A Delsarte–Yudin test of the axes through the matrices of AGL(1, 4) as a ground state of 1/r on ℝP⁸

N = 12 undirected axes in ℝ⁹ act as classical particles. Two at an angle θ have the distance r = sin θ. The energy E sums 1/r over all 66 pairs, and E₀ is its minimum. The candidate is the axes through the maps z ↦ az + b of GF(4), a ≠ 0, as orthogonal 3×3 matrices on the vectors of zero sum, scaled to unit Frobenius norm.

Bounds are rounded outwards (lower ones down, upper ones up). Unlike other decimals, differences from a bound (also as percentages) use its printed value.

If g⁻¹g′ fixes j points, the inner product of g and g′ is (j − 1)/3. Besides the identity, the group has 3 elements with j = 0, 8 elements with j = 1. For axes these inner products are squared.

With t = cos²θ, a pair has f(t) = 1/(1 − t)^(1/2). The zonal polynomials of ℝP⁸ are P₁ = (9t − 1)/8, P₂ = (143t² − 66t + 3)/80, P₃ = (221t³ − 195t² + 39t − 1)/64, … Decimals are calculated from unrounded values, and then rounded.
t | partners n | f | P₁ | P₂ | P₃
0 | 8 | 1 | −1/8 | 3/80 | −1/64
1/9 | 3 | 1.0606602 | 0 | −13/405 | 14/729
So E/N = ½ Σ n f = 5.5909903. The candidate's structure factors S_k = 1 + Σ n P_k are S₁ = 0, S₂ = 65/54, S₃ = 1813/1944, so it's a 1-design. Any configuration's S_k are sums of squares, and for h = Σ c_k P_k,
2E/N = 12c₀ − h(1) + Σ n (f − h) + Σ_(k≥1) c_k S_k.
A bound needs h ≤ f and c₁, c₂, … ≥ 0.

Interpolating f at its own 0, 1/9, 1/9 gives Newton coefficients 1, 0.54594155, 0.45611821, and h = 1.0688508 + 0.62735808 P₁ + 0.25517102 P₂. It proves E₀/N ≥ 5.4374, and misses the candidate by (c₂S₂)/2 ≈ 0.154.

With S₁ = 0 the 11 partners have the mean t = 1/33, so Jensen's inequality suggests a tangent there. At t = 1/33, f = 1.0155048 and f′ = 0.52361966, so the tangent is h = 1.0578175 + 0.4654397 P₁. The slack f − h = (t − 1/33)² f⁽²⁾(ξ)/2 is nonnegative, like every derivative of f. Hence E₀/N ≥ (12c₀ − h(1))/2 ≈ (12 × 1.0578175 − 1.5232572)/2, and
5.58527 ≤ E₀/N ≤ 5.59100.

These bounds differ by 0.00573, which is 1.8% of the 0.315 saved over random positions. Of the slack, 25.4% comes from t = 0 and 74.6% from t = 1/9. The candidate is not a ground state: numerical descent reaches a verified E/N ≤ 5.58651, which is below the candidate's E/N by 0.00448, or 78% of the gap. So 5.58527 ≤ E₀/N ≤ 5.58651.